A pentagon in the magnetic field B = 4

The vertices are (0, 0), (3, 0), (3, 2), (2, 2) and (0, 1). Bound the lowest eigenvalue λ₁ of the continuum (−i∇ − A)², with curl A = B and hard walls.

Bounds, including that on |A|, are rounded outwards (lower ones down, upper ones up). Percentages come from the printed bounds.

The flux is 4×5/2π = 3.18 quanta. Take A = B(0.1x − 0.7y + 0.4, 0.3x − 0.1y − 0.5).

corner | A/B | squared
(0, 0) | (0.4, −0.5) | 0.41
(3, 0) | (0.7, 0.4) | 0.65
(3, 2) | (−0.7, 0.2) | 0.53
(2, 2) | (−0.8, −0.1) | 0.65
(0, 1) | (−0.3, −0.6) | 0.45

So |A| ≤ 0.807B, and by the triangle inequality no √λₙ moves faster than 0.807 per unit of B. If the bound so carried for level n exceeds Ritz value n − 1, Lehmann–Goerisch restores tight lower bounds below n. Each step thus spends at least one level. At B = 0, where Lehmann–Goerisch starts the chain from Liu's bound on a higher level, 4.5228 ≤ λ₁ ≤ 4.5229. Each row carries one bound to the next field, checks it against the Ritz value below it, and encloses λ₁ there.

at the old B | new B | carried bound | Ritz | λ₁
λ₂₀ ≥ 64.69 | 0.2 | (√64.69 − 0.1614)² ≥ 62.11 | λ₁₉ ≤ 59.46 | 4.525 to 4.526
λ₁₉ ≥ 58.88 | 0.28 | (√58.88 − 0.06456)² ≥ 57.89 | λ₁₈ ≤ 57.04 | 4.528 to 4.529
λ₁₈ ≥ 56.57 | 0.32 | (√56.57 − 0.03228)² ≥ 56.08 | λ₁₇ ≤ 55.69 | 4.529 to 4.530
λ₁₇ ≥ 55.12 | 0.56 | (√55.12 − 0.19368)² ≥ 52.28 | λ₁₆ ≤ 51.93 | 4.544 to 4.545
λ₁₆ ≥ 51.43 | 0.88 | (√51.43 − 0.25824)² ≥ 47.79 | λ₁₅ ≤ 47.33 | 4.576 to 4.577
λ₁₅ ≥ 47.04 | 1 | (√47.04 − 0.09684)² ≥ 45.72 | λ₁₄ ≤ 45.46 | 4.592 to 4.593
λ₁₄ ≥ 45.12 | 1.08 | (√45.12 − 0.06456)² ≥ 44.25 | λ₁₃ ≤ 43.84 | 4.603 to 4.604
λ₁₃ ≥ 43.59 | 1.4 | (√43.59 − 0.25824)² ≥ 40.24 | λ₁₂ ≤ 39.85 | 4.658 to 4.659
λ₁₂ ≥ 39.61 | 1.58 | (√39.61 − 0.14526)² ≥ 37.80 | λ₁₁ ≤ 37.63 | 4.695 to 4.696
λ₁₁ ≥ 37.39 | 1.94 | (√37.39 − 0.29052)² ≥ 33.92 | λ₁₀ ≤ 33.77 | 4.782 to 4.783
λ₁₀ ≥ 33.56 | 2.26 | (√33.56 − 0.25824)² ≥ 30.63 | λ₉ ≤ 30.47 | 4.874 to 4.875
λ₉ ≥ 30.36 | 2.46 | (√30.36 − 0.1614)² ≥ 28.60 | λ₈ ≤ 28.41 | 4.938 to 4.939
λ₈ ≥ 28.33 | 2.84 | (√28.33 − 0.30666)² ≥ 25.15 | λ₇ ≤ 25.01 | 5.074 to 5.075
λ₇ ≥ 24.91 | 3.16 | (√24.91 − 0.25824)² ≥ 22.39 | λ₆ ≤ 22.21 | 5.203 to 5.204
λ₆ ≥ 22.17 | 3.7 | (√22.17 − 0.43578)² ≥ 18.25 | λ₅ ≤ 18.15 | 5.447 to 5.448
λ₅ ≥ 18.12 | 3.98 | (√18.12 − 0.22596)² ≥ 16.24 | λ₄ ≤ 16.11 | 5.587 to 5.588
λ₄ ≥ 16.07 | 4 | (√16.07 − 0.01614)² ≥ 15.94 | λ₃ ≤ 11.81 | 5.59794 to 5.59799

After 17 steps with 611 quintic functions (5.2 s), 5.59794 ≤ λ₁ ≤ 5.59799, a width of 0.0047% of the magnetic shift, which is about 5.59799 − 4.5228 = 1.07519. Also 8.246 ≤ λ₂ ≤ 8.247 and 11.80 ≤ λ₃ ≤ 11.81. The Landau bound λ₁ ≥ B reaches 71% of λ₁, and the diamagnetic bound, which is the field-free 4.5228, reaches 81%. Uncertified, the field-free state has the position covariance C ≈ [0.233, 0.034; 0.034, 0.115], so its shift B² det C/tr C ≈ 1.18 in the best linear gauge is 1.10 times the true one.